Effective mass along ∇y from the ground state's density, in a base-centred monoclinic lattice with space group C2/m

In the infinite continuum, H = −∇² + (∇²√ρ)/√ρ has ground state √ρ, where

ρ = 1 + 0.6 C₁ − 0.3 C₂
C₁ = cos x cos y
C₂ = cos(x − z) cos y

The coordinates are the phases of the reciprocal basis vectors, in which ∇² = ∂x² + 0.5∂x∂z + 0.75∂y² + 2∂z². For small k along ∇y the lowest band is φ|k|². Bound φ = m/m*, which is also a mean-field condensate's superfluid fraction at this density.

Bounds are rounded outwards (lower ones down, upper ones up). Percentages come from the printed numbers.

For periodic u, the state √ρ exp(iκ(y + u)) has energy κ²J, where J = ⟨ρ|∇(y + u)|²⟩ is a mean over the cell. The best u is exact to order κ², so φ = min J/0.75. Term by term, 0.1 ≤ ρ ≤ 1.9, so φ ≥ 0.1. By Cauchy–Schwarz, any conserved current also gives a lower bound. A uniform one gives φ ≥ 1/⟨1/ρ⟩ ≥ 0.83, and straight streamlines (Leggett) the mean of each line's harmonic mean, φ ≥ 0.86. At fixed y, ρ averages to 1, so no u(y) improves on φ ≤ 1.

Any u has a residual r = ∇·ρ∇(y + u), and correcting it would lower J by exactly ⟨r (−∇·ρ∇)⁻¹ r⟩. Replacing ρ there by its extremes puts the minimum between J − R/0.1 and J − R/1.9, where R = ⟨r (−∇²)⁻¹ r⟩. These seven waves are needed, with −∇²f = tf:

wave | t | mean square
f₁ = cos x sin y | 1.75 | 1/4
f₂ = cos(x − z) sin y | 3.25 | 1/4
f₃ = sin 2y | 3 | 1/2
f₄ = sin 2y cos z | 5 | 1/4
f₅ = cos 2x sin 2y | 7 | 1/4
f₆ = cos(2x − z) sin 2y | 8 | 1/4
f₇ = cos(2x − 2z) sin 2y | 13 | 1/4

∇y·∇C₁ = −0.75 f₁ and ∇y·∇C₂ = −0.75 f₂. So u = 0 has r = −0.45 f₁ + 0.225 f₂ and R = 0.45²×(1/4)/1.75 + 0.225²×(1/4)/3.25 ≈ 0.03282, giving 0.562 ≤ φ ≤ 0.977, which gains nothing from below. Next vary u in f₁ and f₂.

−∇·(C₁∇f₁) = (3/8) f₃ + (7/8) f₅
−∇·(C₂∇f₁) = (7/16) f₄ + (13/16) f₆
−∇·(C₁∇f₂) = (13/16) f₄ + (19/16) f₆
−∇·(C₂∇f₂) = (3/8) f₃ + (13/8) f₇

With coefficients c₁ and c₂, J = 0.75 + 0.225 c₁ − 0.1125 c₂ + 0.4375 c₁² + 0.8125 c₂². Near its minimum, u = −0.26 f₁ + 0.07 f₂ has J ≈ 0.7172 and
r = 0.005 f₁ − 0.0025 f₂ + 0.066375 f₃ − 0.06825 f₄ + 0.1365 f₅ − 0.11325 f₆ + 0.034125 f₇.
Then R ≈ 0.00206 (its largest parts being 36% from f₃, 32% from f₅ and 19% from f₆), so 0.928 ≤ φ ≤ 0.955. The best u has the symmetry of ∇y·∇ρ, and all such waves up to a cutoff give:

symmetrized waves in u | J/0.75 ≤ | φ ≥ | φ ≤ | width/(1 − φ) | time
3 with t ≤ 3.25 | 0.956 | 0.936 | 0.955 | 40% | 0.7 ms
7 with t ≤ 7.75 | 0.9539 | 0.9460 | 0.9535 | 16% | 0.8 ms
16 with t ≤ 11 | 0.9531 | 0.9512 | 0.9530 | 3.8% | 0.7 ms
37 with t ≤ 20.75 | 0.95277 | 0.95249 | 0.95275 | 0.55% | 5 ms
83 with t ≤ 35 | 0.952720 | 0.952678 | 0.952718 | 0.085% | 2 ms
186 with t ≤ 59 | 0.9527123 | 0.9527065 | 0.9527120 | 0.012% | 12 ms
411 with t ≤ 100.25 | 0.95271098 | 0.95271055 | 0.95271096 | 0.00087% | 18 ms

So 1.04963629 ≤ m*/m ≤ 1.04963675. Second order in ρ − 1 gives 1 − 0.03282/0.75, which is provably too high, by about 7.5% of 1 − φ. Along ∇x, φ lies in [0.9396, 0.9397], so that direction is heavier. Along ∇z, φ lies in [0.9863, 0.9864], so that direction is lighter.

Changing the modulation gives:

ρ | second order | certified φ
1 + 0.3 C₁ − 0.15 C₂ | 0.9891 | [0.9888, 0.9889]
1 − 0.3 C₂ | 0.9948 | [0.9947, 0.9948]
1 + 0.6 C₁ | 0.9614 | [0.9595, 0.9596]